Foreseeing from small pieces where a 2-RDM bound needs help: 10 electrons in 8 orbitals of maleic anhydride with its C5–O6 bond stretched to 1.65 Å

Maleic anhydride (C₄H₂O₃, SMILES O=C1C=CC(=O)O1, with its heavy atoms numbered from the left), with its C5–O6 bond stretched from 1.19 to 1.65 Å. It lies in the xy plane. Bond lengths in Å: C4–C5 1.49. We keep 10 electrons in 8 localized RHF/6-31G orbitals, and freeze the other 40. Filled in the mean field: 1 = σ(C5–O6), 2 = σ(C4–C5), 3 = s(O6), 4 = pz(O6), 5 = p(O6). Empty: 6 = pz(C5), 7 = σ*(C4–C5), 8 = σ*(C5–O6).

H = Σ h_pq E_pq + ½ Σ (pq|rs)(E_pq E_rs − δ_qr E_ps), where E_pq = a_p†a_q + b_p†b_q, and a and b annihilate up and down electrons. Our bounds are for this finite model, defined by these rounded integrals, with h_pq = h_qp, (pq|rs) = (qp|rs) = (rs|pq) and all others zero. Repulsion integrals under 15 were replaced by their mean field. All energies are in millihartree.
h11 = −5018, h22 = −3883, h33 = −5851, h44 = −5018, h55 = −5235, h66 = −3682, h77 = −2841, h88 = −4881, h12 = −99, h13 = −368, h17 = 3, h18 = 678, h23 = 15, h25 = −23, h27 = 422, h28 = −218, h37 = 17, h38 = 186, h46 = 560, h57 = −141, h78 = 60
(11|11) = 648, (11|22) = 389, (11|33) = 490, (11|44) = 491, (11|55) = 497, (11|66) = 478, (11|77) = 394, (11|88) = 606, (22|22) = 712, (22|33) = 232, (22|44) = 265, (22|55) = 245, (22|66) = 463, (22|77) = 643, (22|88) = 345, (33|33) = 814, (33|44) = 678, (33|55) = 741, (33|66) = 335, (33|77) = 234, (33|88) = 632, (44|44) = 643, (44|55) = 628, (44|66) = 365, (44|77) = 265, (44|88) = 577, (55|55) = 755, (55|66) = 337, (55|77) = 247, (55|88) = 607, (66|66) = 522, (66|77) = 455, (66|88) = 439, (77|77) = 632, (77|88) = 349, (88|88) = 670
(13|13) = 41, (14|14) = 31, (15|15) = 24, (16|16) = 39, (17|17) = 20, (18|18) = 180, (26|26) = 32, (27|27) = 153, (28|28) = 15, (34|34) = 125, (35|35) = 144, (36|36) = 23, (38|38) = 96, (45|45) = 33, (46|46) = 84, (48|48) = 27, (58|58) = 29, (67|67) = 28, (68|68) = 28, (78|78) = 15
(11|13) = 42, (11|17) = 19, (11|18) = 28, (11|27) = −93, (11|28) = 26, (11|38) = −76, (22|17) = −33, (22|18) = 100, (22|27) = −15, (22|28) = −29, (22|38) = −39, (22|46) = 73, (22|57) = −19, (33|17) = 15, (33|18) = −193, (33|27) = −33, (33|28) = 38, (33|37) = −17, (33|38) = 41, (33|46) = −166, (33|57) = 41, (44|13) = 28, (44|18) = −132, (44|27) = −42, (44|28) = 32, (44|38) = −18, (44|46) = −132, (44|57) = 28, (55|13) = 31, (55|18) = −168, (55|27) = −35, (55|28) = 36, (55|46) = −138, (55|57) = 40, (66|12) = 16, (66|18) = 88, (66|27) = −102, (66|38) = −43, (66|46) = 54, (77|17) = −24, (77|18) = 102, (77|28) = −26, (77|38) = −39, (77|46) = 68, (77|57) = −19, (88|13) = 34, (88|17) = 18, (88|18) = −83, (88|27) = −77, (88|28) = 32, (88|38) = −50, (88|46) = −72, (88|57) = 20
(12|18) = 18, (12|27) = −15, (13|18) = −21, (13|38) = −58, (14|16) = 17, (14|34) = 25, (14|68) = 24, (15|35) = 26, (15|58) = −21, (16|26) = 22, (16|48) = 15, (16|67) = −17, (16|68) = 27, (17|78) = 15, (18|27) = −40, (18|28) = −16, (18|46) = 99, (18|57) = −21, (26|67) = −28, (26|68) = 15, (27|46) = −23, (27|78) = −18, (34|36) = −52, (35|58) = −18, (46|57) = −15

We want to raise a lower bound on the energy E of the lowest singlet. In a large molecule, trying every condition would be too slow. Can small pieces of it, as in the method of increments, tell us which to add? The variational 2-RDM (two-electron reduced density matrix) lower bound, or bootstrap, is a semidefinite program. Its unknowns are the one- and two-body moments (expectation values), and it minimizes ⟨H⟩ under conditions that the true state meets. The moments that it finds, the minimizer, need not be those of any state. They can be taken real, and averaged over spin rotations and the changes of orbitals' signs that leave H unchanged. We start with the sum rules ⟨N⟩ = 10, ⟨E_pq N⟩ = 10⟨E_pq⟩ and ⟨S²⟩ = 0, and with ⟨O†O⟩ ≥ 0 for every O that removes two electrons (the P condition), adds two (Q) or moves one (G). At each step we try several further conditions, and keep the cheapest that gains at least half as much as the best.

For orbital 1, say, α1 = a1†a1, β1 = b1†b1, α1′ = 1 − α1, n1 = E11, m1 = 2 − n1, S1 is its spin, and z1 and d1 project on zero and double occupation. A configuration lists the number of electrons in each orbital. The upper bound comes from a trial state, here the lowest singlet eigenvector, at −28715.609. Its main configurations, with their weights rounded down, are 22222000 81.0%, 22212100 7.4%, 12212101 5.0%, 22202200 1.9%, 02222002 1.2%, 12222001 0.91%. Numbers are computed in floating point unless they are called proved. Proved bounds are rounded outwards. Unproved energies and gains can be off by 1 in their last digit, as we round them so that they add up. Working uses the printed numbers, an expectation value given without working uses the unrounded moments, and a 0 may be a small number rounded.

We group each empty orbital with the filled one with which it has the largest exchange integral (pq|pq), which gives {1,8}, {2,7}, {3}, {4,6} and {5}. A piece is a few of these groups, with the other orbitals frozen at their mean-field occupations. P, Q and G are exact for two electrons or two holes, so the error starts with pairs of groups. We compare them with the lowest singlet of each such piece that has two to four empty orbitals.
piece | filled orbitals | largest integral that excites both | gap
{1,2,7,8} | σ(C5–O6) and σ(C4–C5) | (18|27) = −40 | 0.533
{1,4,6,8} | σ(C5–O6) and pz(O6) | (18|46) = 99 | 5.132
{2,4,6,7} | σ(C4–C5) and pz(O6) | (27|46) = −23 | 0.619
If these errors simply added, the whole bound's would be 6.284.

Step 1. P, Q and G give −28729.929, which leaves a gap of 14.320. We show a few of the moments, rounded, in units of 10⁻⁴. We mostly pick ones that differ a lot from the trial state's, or that a test below depends on.
moment | meaning | trial state | minimizer
n6 | electrons in pz(C5) | 1830 | 2132
m2m4 | holes in σ(C4–C5) times holes in pz(O6) | 43 | 237
m2n6 | holes in σ(C4–C5) times electrons in pz(C5) | 64 | 345
m2n7 | holes in σ(C4–C5) times electrons in σ*(C4–C5) | 238 | 349
m2n8 | holes in σ(C4–C5) times electrons in σ*(C5–O6) | 49 | 288
E81 | an electron from σ(C5–O6) to σ*(C5–O6) | −1891 | −1925
E81² | a pair from σ(C5–O6) to σ*(C5–O6) | −2242 | −2577
Against the trial state, the minimizer changes the terms of H that move no electrons by +24.71. Among the others, it saves most on moving an electron from σ(C5–O6) to σ*(C5–O6) (−6.15), then a pair from σ(C5–O6) to σ*(C5–O6) (−6.04), then an electron from pz(O6) to pz(C5) (−5.57).
With K = n6 + n7 + n8 electrons excited, ⟨K(K − 1)⟩/⟨K⟩ would be 1 for double excitations alone. It is 0.81 in the trial state and 1.20 in the minimizer, whose excitations come in larger bunches.

To find the numbered tests, we scan thousands of simple inequalities at the minimizer, and pick a few that it breaks, favouring short ones with a large estimated gain.

(1) X = β6 + α7 + β7 − α2′ − β2′ takes integer values, so X(X − 1) ≥ 0.
⟨½X(X − 1)⟩ = ⟨α2′ + β2′ + α2′β2′ − α2′β6 − β2′β6 − α2′α7 − β2′α7 − α2′β7 − β2′β7 + β6α7 + β6β7 + α7β7⟩ = 106 + 106 + 92 − 87 − 85 − 89 − 85 − 85 − 89 + 44 + 44 + 85 = −43, which is impossible. The trial state gives 19.

Erdahl's T2 condition is ⟨O†O + OO†⟩ ≥ 0 for any sum O of products of a creator followed by two annihilators. The three-body terms cancel.
(2) This tests a diagonal element of T2 on σ(C4–C5), pz(O6) and σ*(C4–C5), with u = b4†a2a7, writing (u,v) for ⟨u†v + vu†⟩.
(u,u) = ⟨α2β4′α7 + α2′β4α7′⟩ = ⟨α2′ − α2′β4′ − α2′α7 + β4′α7⟩ = 106 − 64 − 89 + 19 = −28, which is impossible. The trial state gives 12.8.

T1 is like T2, but for products of three annihilators. Braces limit O to some orbitals. Doublet or quartet limits O to that spin. We can ask that a few orbitals have a positive reduced density matrix, with only the electron numbers and spins that the other orbitals can complete. Its higher moments are new unknowns, shared with any other condition on those orbitals.
A condition's cost is its number of Lagrange multipliers: one for an equation or inequality, and r(r + 1)/2 for each spin block with r rows, which makes 6304 for P, Q and G. Its gain is the rise in the bound when we add it and solve again. Its gain in its piece is defined in the same way, for the piece made of its own orbitals, with the conditions kept so far that lie there.
condition | cost | gain in its piece | gain
T1 on {1,2,7,8} | 220 | 0.505 | 0.624
T1 on {1,4,6,8} | 220 | 2.771 | 0.467
quartet T2 on {1,2,7,8} | 300 | 0.505 | 0.720
quartet T2 on {2,4,6,7} | 300 | 0.606 | 0.650
density matrix of {1,4,6,8} | 902 | 5.132 | 1.854
density matrix of {2,4,6,7} | 902 | 0.619 | 1.867
We keep the density matrix of {2,4,6,7}, and the gap falls to 12.453.

Step 2.
moment | meaning | trial state | minimizer
d7 | σ*(C4–C5) doubly occupied | 57 | 76
m4 | holes in pz(O6) | 1810 | 2058
n6 | electrons in pz(C5) | 1830 | 2139
S5·S6 | spin correlation of p(O6) and pz(C5) | 0 | −35
E81 | an electron from σ(C5–O6) to σ*(C5–O6) | −1891 | −1958
⟨K(K − 1)⟩/⟨K⟩ is 1.06, against 0.81 in the trial state.

The negative eigenvalues of the whole T1 matrix, over spin orbitals, add up to −1702 in those units, with most weight on products of the orbitals 267 (9%), 127 (8%), 168 (7%) and 468 (7%). Those of T2 add up to −10831, led by 4†18 (2%), 4†16 (2%), 6†48 (2%) and 4†46 (2%).

(3) X = β5′ + α6 + α7 − α5′ − β7 takes integer values, so X(X − 1) ≥ 0.
⟨½X(X − 1)⟩ = ⟨α5′ + β7 − α5′β5′ − α5′α6 + β5′α6 − α5′α7 + β5′α7 + α5′β7 − β5′β7 + α6α7 − α6β7 − α7β7⟩ = 47 + 87 − 21 − 36 + 12 − 22 + 12 + 12 − 22 + 21 − 26 − 76 = −12, which is impossible. The trial state gives 6.1.

T2′ extends T2 by letting each of its two squares add its own single annihilators, on any of the same orbitals, to O.
condition | cost | gain in its piece | gain
T1 on {1,2,7,8} | 220 | 0.505 | 0.494
T1 on {1,4,6,8} | 220 | 2.771 | 0.487
T1 on {2,4,6,7} | 220 | 0.000 | 0.000
T1 on {1,2,5,7,8} | 875 | 0.860 | 0.965
density matrix of {1,4,6,8} | 902 | 5.132 | 1.980
quartet T2 on {1,2,5,7,8} | 1275 | 0.879 | 0.996
T2′ on {1,2,7,8} | 2928 | 0.533 | 1.378
T2′ on {1,4,6,8} | 2928 | 4.378 | 1.493
T2′ on {2,4,6,7} | 2928 | 0.000 | 0.000
We keep the density matrix of {1,4,6,8}, and the gap falls to 10.473.

Step 3.
moment | meaning | trial state | minimizer
n6 | electrons in pz(C5) | 1830 | 2114
z5 | p(O6) empty | 8 | 20
S5·S6 | spin correlation of p(O6) and pz(C5) | 0 | −45
E81 | an electron from σ(C5–O6) to σ*(C5–O6) | −1891 | −1970
E81E64 | electrons from σ(C5–O6) to σ*(C5–O6) and from pz(O6) to pz(C5) | −3689 | −3868
⟨K(K − 1)⟩/⟨K⟩ is 1.01, against 0.81 in the trial state.

(4) This tests the spins and occupations of p(O6), pz(C5) and σ*(C4–C5) with the T2 operators u = b5†a5a6, v = b7†a6a7 and w = b5†a4a7.
(u,u) = ⟨α5β5′α6 + α5′β5α6′⟩ = ⟨α5′ − α5′β5′ − α5′α6 + β5′α6⟩ = 52 − 20 − 42 + 11 = 1
(v,v) = ⟨α6α7β7′ + α6′α7′β7⟩ = ⟨β7 + α6α7 − α6β7 − α7β7⟩ = 92 + 22 − 28 − 79 = 7
(w,w) = ⟨α4β5′α7 + α4′β5α7′⟩ = ⟨α4′ − α4′β5′ − α4′α7 + β5′α7⟩ = 1000 − 4 − 23 + 12 = 985
(u,v) = ⟨a5†b7†b5a7⟩ = 13
(u,w) = ⟨a4†a7†a6a5⟩ = 97
(v,w) = ⟨−a4†b7†b5a6⟩ = 96
For O = 18u − 10v − w, (O,O) = 324(1) + 100(7) + 985 − 360(13) − 36(97) + 20(96) = −4243, which is impossible. The trial state gives 1071.

From here on, if no candidate gains much, we also try T2′ on one or two pieces of three groups, which we pick by an estimate on the whole molecule.
condition | cost | gain in its piece | gain
T1 on {1,4,6,8} | 220 | 0.000 | 0.000
quartet T2 on {2,4,6,7} | 300 | 0.000 | 0.000
T1 on {1,4,5,6,8} | 875 | 0.039 | 0.000
density matrix of {1,2,7,8} | 902 | 0.533 | 2.617
quartet T2 on {2,4,5,6,7} | 1275 | 0.008 | 0.357
T2′ on {1,4,6,8} | 2928 | 0.000 | 0.000
The last addition has cut the gain of T1 on {1,4,6,8} from 0.487 to 0.000. We keep the density matrix of {1,2,7,8}, and the gap falls to 7.856.

Step 4.
moment | meaning | trial state | minimizer
n6 | electrons in pz(C5) | 1830 | 2066
z5 | p(O6) empty | 8 | 19
S5·S6 | spin correlation of p(O6) and pz(C5) | 0 | −35
E81 | an electron from σ(C5–O6) to σ*(C5–O6) | −1891 | −1980
E81E64 | electrons from σ(C5–O6) to σ*(C5–O6) and from pz(O6) to pz(C5) | −3689 | −3873
Against the trial state, the minimizer changes the terms of H that move no electrons by +21.60. Among the others, it saves most on moving an electron from σ(C5–O6) to σ*(C5–O6) (−6.27), then two electrons from σ(C5–O6) and pz(O6) to pz(C5) and σ*(C5–O6) (−3.61), then a pair from σ(C5–O6) to σ*(C5–O6) (−3.43).

The negative eigenvalues of T1 add up to −659, led by 267 (18%), 247 (12%), 127 (10%) and 466 (6%). Those of T2 add up to −4473, led by 4†18 (3%), 2†26 (3%), 6†18 (2%) and 6†27 (2%).

(5) This tests the amplitude for moving two electrons from p(O6) and pz(C5) to pz(O6) and σ*(C4–C5) with the T2 operators u = b5†a5a6, v = b5†a4a5 and w = b5†a4a7.
(u,u) = ⟨α5β5′α6 + α5′β5α6′⟩ = ⟨α5′ − α5′β5′ − α5′α6 + β5′α6⟩ = 41 − 19 − 33 + 10 = −1, which is already impossible
(v,v) = ⟨α4α5β5′ + α4′α5′β5⟩ = ⟨β5′ + α4′α5′ − α4′β5′ − α5′β5′⟩ = 41 + 2 − 3 − 19 = 21
(w,w) = ⟨α4β5′α7 + α4′β5α7′⟩ = ⟨α4′ − α4′β5′ − α4′α7 + β5′α7⟩ = 990 − 3 − 16 + 3 = 974
(u,v) = ⟨a6†a4α5′ − a6†a4β5′⟩ = −2 − (−7) = 5
(u,w) = ⟨a4†a7†a6a5⟩ = 85
(v,w) = ⟨−a7†a5α4′ + a7†a5β5′⟩ = −30 + 1 = −29
For O = 10u − 2v − w, (O,O) = 100(−1) + 4(21) + 974 − 40(5) − 20(85) + 4(−29) = −1058, which is impossible. The trial state gives 342.

condition | cost | gain in its piece | gain
T1 on {1,2,7,8} | 220 | 0.000 | 0.000
T1 on {1,4,6,8} | 220 | 0.000 | 0.000
quartet T2 on {2,4,6,7} | 300 | 0.000 | 0.000
quartet T2 on {2,4,5,6,7} | 1275 | 0.008 | 0.208
T2′ on {1,3,4,6,8} | 10455 | 1.290 | 0.551
T2′ on {1,2,4,6,7,8} | 30201 | 2.964 | 3.159
We keep T2′ on {1,2,4,6,7,8}, and the gap falls to 4.697.

Step 5.
moment | meaning | trial state | minimizer
m5 | holes in p(O6) | 27 | 73
n6 | electrons in pz(C5) | 1830 | 1949
n8 | electrons in σ*(C5–O6) | 1057 | 1161
E31 | an electron from σ(C5–O6) to s(O6) | 202 | 254
E81 | an electron from σ(C5–O6) to σ*(C5–O6) | −1891 | −1929

condition | cost | gain in its piece | gain
T1 on {1,2,7,8} | 220 | 0.000 | 0.000
T1 on {1,4,6,8} | 220 | 0.000 | 0.000
T1 on {1,4,5,6,8} | 875 | 0.039 | 0.000
quartet T2 on {1,3,4,6,8} | 1275 | 0.402 | 0.308
quartet T2 on {1,2,4,6,7,8} | 4095 | 0.000 | 0.000
T2′ on {1,2,5,7,8} | 10455 | 0.136 | 0.361
T2′ on {1,3,4,6,8} | 10455 | 1.290 | 0.405
We keep quartet T2 on {1,3,4,6,8}, and the gap falls to 4.389.

Step 6.
moment | meaning | trial state | minimizer
m5 | holes in p(O6) | 27 | 75
S5·S6 | spin correlation of p(O6) and pz(C5) | 0 | −23
S5·S7 | spin correlation of p(O6) and σ*(C4–C5) | −7 | −17
E81 | an electron from σ(C5–O6) to σ*(C5–O6) | −1891 | −1927
E72E57 | electrons from σ(C4–C5) to σ*(C4–C5) and from σ*(C4–C5) to p(O6) | 16 | 26

The negative eigenvalues of T1 add up to −209, led by 267 (20%), 257 (11%), 127 (11%) and 278 (9%). Those of T2 add up to −1236, led by 8†27 (3%), 4†27 (3%), 1†27 (2%) and 7†78 (2%).

(6) This tests the amplitude for moving an electron from σ(C4–C5) to p(O6) with the T2 operators u = b7†a5a7 and v = b7†a2a7.
(u,u) = ⟨α5α7β7′ + α5′α7′β7⟩ = ⟨α7 − α5′α7 + α5′β7 − α7β7⟩ = 74 − 15 + 4 − 59 = 4
(v,v) = ⟨α2α7β7′ + α2′α7′β7⟩ = ⟨α7 − α2′α7 + α2′β7 − α7β7⟩ = 74 − 66 + 61 − 59 = 10
(u,v) = ⟨a5†a2α7 − a5†a2β7⟩ = −4 − 5 = −9
For O = 3u + 2v, (O,O) = 9(4) + 4(10) + 12(−9) = −32, which is impossible. The trial state gives 41.

condition | cost | gain in its piece | gain
T1 on {1,2,7,8} | 220 | 0.000 | 0.000
T1 on {2,4,6,7} | 220 | 0.000 | 0.000
quartet T2 on {1,4,6,8} | 300 | 0.000 | 0.000
T1 on {1,2,5,7,8} | 875 | 0.086 | 0.123
T1 on {1,4,5,6,8} | 875 | 0.039 | 0.000
quartet T2 on {1,2,3,7,8} | 1275 | 0.023 | 0.052
T2′ on {1,2,5,7,8} | 10455 | 0.136 | 0.390
T2′ on {1,3,4,6,8} | 10455 | 0.888 | 0.097
T2′ on {2,3,4,6,7} | 10455 | 0.000 | 0.000
We keep T2′ on {1,2,5,7,8}, and the gap falls to 3.999.

At four of the six steps, a condition with the largest gain in its piece also gained most in the whole. These six additions cost 44637. Leaving out each addition in turn would lose 0.001, 0.101, 0.005, 3.134, 0.337 and 0.390. For comparison, P, Q and G would leave 6.269 with all of T1 at a cost of 15792, or 1.366 with all of T2′ at a cost of 164856.

For the conditions that we kept, the Lagrange multipliers write H as a constant plus terms with nonnegative expectation values (a sum-of-squares certificate, too long to print). Rounding them and the trial state, checking in exact arithmetic and rounding the result outwards proves −28719.609 ≤ E ≤ −28715.609.
Evaluating the certificate in the trial state shows where the remaining gap is, rounded so as to add up: 0.071 in P, 0.394 in Q, 1.559 in G, 0.006 in the density matrix of {2,4,6,7}, 0.171 in the density matrix of {1,4,6,8}, 0.012 in the density matrix of {1,2,7,8}, 1.353 in T2′ on {1,2,4,6,7,8}, 0.175 in quartet T2 on {1,3,4,6,8} and 0.258 in T2′ on {1,2,5,7,8}.